The ground-state spin of spins 1/2 on a hexagonal antiprism

All 12 sites have spin s = 1/2. H = Σ J Sᵢ·Sⱼ over 24 bonds:
J = 4 on 1–2, 1–6, 2–3, 3–4, 4–5, 5–6, 7–8, 7–12, 8–9, 9–10, 10–11, 11–12
J = 1 on 1–7, 1–8, 2–8, 2–9, 3–9, 3–10, 4–10, 4–11, 5–11, 5–12, 6–7, 6–12
Without diagonalizing, which total spin from 0 to 6 has the least energy E(S)? M is the total Sᶻ.

Bounds are rounded outwards (lower ones down, upper ones up). Differences and the percentage come from the printed bounds.

Lieb–Mattis fails on the loop 1–2–8–1, with its 3 antiferromagnetic bonds. A best collinear state turns 2, 4, 6, 7, 9, 11 down and frustrates 1–8, 2–9, 3–10, 4–11, 5–12, 6–7, for an energy −15 + 2×1.5 = −12 and |M| = 0.

S(A) sums the spins on the sites A, and a ⊗ b → c gives the sizes of two spins and of their sum. In a coupled state Sᵢ acts as gᵢS(A) (projection theorem), with g = 1 at first. Joining A to B adds the energy K times the product S(A)·S(B), where K = Σ J gᵢgⱼ over the bonds between them:
  Align S(1,5) to 1: g = 1/2.
  Align S(2,4) to 1: g = 1/2.
  Align S(7,9) to 1: g = 1/2.
  Align S(10,12) to 1: g = 1/2.
  S(1,5) with S₆, 1 ⊗ 1/2 → 1/2: product (0.75 − 2 − 0.75)/2 = −1, K = 2×4×(1/2) = 4, energy −4; g scales by (2 − 1)/0.75 = 4/3 and −1/3.
  S(2,4) with S₃, 1 ⊗ 1/2 → 1/2: product (0.75 − 2 − 0.75)/2 = −1, K = 2×4×(1/2) = 4, energy −4; g scales by (2 − 1)/0.75 = 4/3 and −1/3.
  S(10,12) with S₁₁, 1 ⊗ 1/2 → 1/2: product (0.75 − 2 − 0.75)/2 = −1, K = 2×4×(1/2) = 4, energy −4; g scales by (2 − 1)/0.75 = 4/3 and −1/3.
  S(7,9) with S₈, 1 ⊗ 1/2 → 1/2: product (0.75 − 2 − 0.75)/2 = −1, K = 2×4×(1/2) = 4, energy −4; g scales by (2 − 1)/0.75 = 4/3 and −1/3.
  S(7,8,9) with S(10,11,12), 1/2 ⊗ 1/2 → 0: product (0 − 0.75 − 0.75)/2 = −0.75, K = 2×4×(2/3)×(2/3) = 32/9, energy −8/3.
  S(1,5,6) with S(2,3,4), 1/2 ⊗ 1/2 → 0: product (0 − 0.75 − 0.75)/2 = −0.75, K = 2×4×(2/3)×(2/3) = 32/9, energy −8/3.
So min E ≤ −4×4 − 2×8/3 = −64/3, with S = 0. A matrix-product state certifies E(0) ≤ −22.469. Any sector with a lower bound above that is out.

Split H − 7M into solvable pieces and their symmetry images, whose minima add up to a lower bound. M′ is a piece's own M:
  3.5 S₁·S₂ − 3.5M′ is least at 1/2 ⊗ 1/2 → 0: 3.5×(−0.75) − 3.5×0 = −2.625 [12 images]
  0.25 S(1,2,8)² is least at spin 1/2: 0.25×0.75 = 0.1875 [12 images]
Bonds in several pieces get their full J: 3.5 + 0.5 = 4 on 1–2; 2×0.5 = 1 on 1–7 (and bonds equivalent by symmetry). The pieces' fields total 2×3.5 = 7 on every site. Subtract the squares' s(s+1) terms, 6.75. The sum is −12×2.625 + 12×0.1875 − 6.75 = −36, so at M = S, E(S) ≥ −36 + 7S. That reaches −22.469 at S ≈ 1.93, and excludes S ≥ 2.

A moment bound minimizes ⟨H⟩ requiring only ⟨O†O⟩ ≥ 0 for spin polynomials O of a given degree (at degree 3, scalars and vectors on connected sites), and that S² acts as S(S+1) in the moments used. Optimality adds two facts about a sector's lowest state: ⟨[H, Sᵢ·Sⱼ×Sₖ]⟩ = 0, and ⟨[O, [H, O]]⟩ ≥ 0 for O = Σ c Sᵢ·Sⱼ. Certified bounds on E(S) (costs are for S = 0), with a dash where one wasn't run:
S | multiplets | degree 1 (6 moments, <0.1 s) ≥ | degree 2 (90, <0.1 s) ≥ | + optimality (90, 0.1 s) ≥ | + degree 3 (432, 0.6 s) ≥ | trial ≤
0 | 132 | −36.001 | −22.488 | −22.483 | −22.470 | −22.469
1 | 297 | −34.501 | −20.641 | −20.522 | −20.174 | −19.739
2 | 275 | −31.501 | −17.033 | – | – | –
The spins not listed are already excluded.

Degree 1 removes none; degree 2 removes S = 1. E(0) is enclosed to 0.001 (0.0045% of 22.469). So the ground state has S = 0, as the collinear state suggests. The lowest level of another spin lies between −20.174 + 22.469 = 2.295 and −19.739 + 22.47 = 2.731 higher. In H − hM, no higher spin crosses before h = 2.295.

Uncertified, symmetrized ⟨Sᵢ·Sⱼ⟩ at S = 0 in the last relaxation (trial state in brackets), for one bond of each symmetry class: −0.47 (−0.47) on 1–2, −0.01 (−0.01) on 1–7.